Delsarte–Yudin bounds for 68 particles on the sphere S² with the flat-topped repulsion exp(−r³)

N = 68 classical particles lie on the unit sphere in ℝ³, and r is the chord between two. The energy E sums exp(−r³) over all 2278 pairs, and E₀ is its minimum. Particles may coincide.

Bounds are rounded outwards (lower ones down, upper ones up). Gaps and the slack on the trial come from the printed bounds, and shares of the slack are rounded so that they add up.

Write exp(−r³) as f(t), with t = x·y = 1 − r²/2. The zonal polynomials of S² are P₁ = t, P₂ = (3t² − 1)/2, P₃ = (5t³ − 3t)/2, P₄ = (35t⁴ − 30t² + 3)/8, P₅ = (63t⁵ − 70t³ + 15t)/8, … By the addition theorem, each structure factor S_k = 1 + (1/34) Σ_pairs P_k(t) is a sum of squares. For h = Σ c_k P_k,
E = 2312 c₀ − 34 h(1) + Σ_pairs (f − h) + 34 Σ_(k≥1) c_k S_k,
so E₀ ≥ 2312 c₀ − 34 h(1) if h ≤ f and c₁, c₂, … ≥ 0. Numerically f = 0.226 + 0.454 P₁ + 0.325 P₂ + 0.0938 P₃ − 0.0271 P₄ − 0.0398 P₅ − 0.0197 P₆ + … The negative P₄ term rules out h = f.

Linear programs find h, and interval arithmetic proves h ≤ f. The dual optimum (uncertified) gives a particle w partners at each contact point t, and its first negative S_k shows the least degree worth trying next.
degree | t (w) with w ≥ 0.01 | f(t) | lower bound | next S_k ≤ −0.002 (k ≤ 30) | seconds
1 | −0.015 (67) | 0.055 | 126 | S₂ = −32 | 0.06
2 | −1 (16.7), 0.313 (50.3) | 0.0003, 0.2 | 341 | S₃ = −35 | 0.04
3 | −0.798 (19.2), 0.144 (39.2), 1 (8.6) | 0.001, 0.106, 1 | 436.43 | S₆ = −5.0 | 0.05
6 | −1 (1.7), −0.752 (18.5), 0.162 (38.3), 1 (8.4) | 0.0003, 0.001, 0.114, 1 | 437.02 | S₇ = −2.0 | 0.06
8 | −0.889 (8), −0.689 (12.3), 0.16 (38.2), 1 (8.5) | 0.001, 0.002, 0.113, 1 | 437.26 | S₂₀ = −1.6 | 0.07
20 | −0.897 (6.5), −0.811 (2.6), −0.683 (11.2), 0.16 (38.2), 1 (8.5) | 0.001, 0.001, 0.002, 0.113, 1 | 437.26 | – | 0.1

The best of 300 descents puts the particles on 7 sites, to within r = 0.02: 1 site holding 12, 1 site holding 11 and 5 sites holding 9. Pairs of sites lie at t = −1 (×1), −0.809 (×5), −0.008 (×5), 0.008 (×5), 0.309 (×5). Its S_k start 0.0058, 0.0037, 0.036, 23, 15, 1.2. Its verified energy gives 437.26 ≤ E₀ ≤ 442.37. Random positions average 514.05, so the correlation energy (the amount that the upper bound saves) is 71.68. Relative to the correlation energy, the gap is 441% at degree 1, 141% at 2, 8.3% at 3, 7.5% at 6, 7.1% at 8 and 7.1% at 20.

A short certificate is exactly
h = 0.20369 + 0.4105 P₁ + 0.2922 P₂ + 0.0894 P₃ + 0.0042 P₆,
with h ≤ f proved on 23 subintervals. It has h(1) = 0.99999 against f(1) = 1, so E₀ ≥ 436.93. Its slack on the trial is 5.44. From unrounded values, the S_k supply 7.3% of that, including S₆ (3.1%). The table shares out the rest, assigning the trial's pairs to the nearest local minimum of f − h.
t | P₁, P₂, P₃, P₆ | f | h | pairs | share of slack
−1 | −1, 1, −1, 1 | 0.00034 | 0.00019 | 132 | 0.3%
−0.751 | −0.751, 0.346, 0.068, −0.284 | 0.00143 | 0.00136 | 405 | 1.6%
0.162 | 0.162, −0.461, −0.232, −0.154 | 0.11421 | 0.11417 | 1440 | 90.7%
1 | 1, 1, 1, 1 | 1.00000 | 0.99999 | 301 | 0.1%

The same h gives E₀ ≥ 0.101845N² − 0.499995N for every N.
N | lower | trial's sites × occupancy | upper
66 | 410.63 | 4×9 + 2×8 + 2×7 | 416.06
67 | 423.68 | 4×9 + 3×8 + 1×7 | 429.31
68 | 436.93 | 1×12 + 1×11 + 5×9 | 442.37
69 | 450.38 | 1×10 + 4×9 + 2×8 + 1×7 | 456.68
70 | 464.04 | 3×10 + 1×9 + 3×8 + 1×7 | 470.35

Must particles come close? If all pairs have r ≥ r₀, h ≤ f is only needed there, and degree 30 gives E ≥ 437.99 for r₀ = 0.05, E ≥ 441.55 for r₀ = 0.1 and E ≥ 461.2 for r₀ = 0.2. The last exceeds the upper bound, so every ground state has a pair with r < 0.2.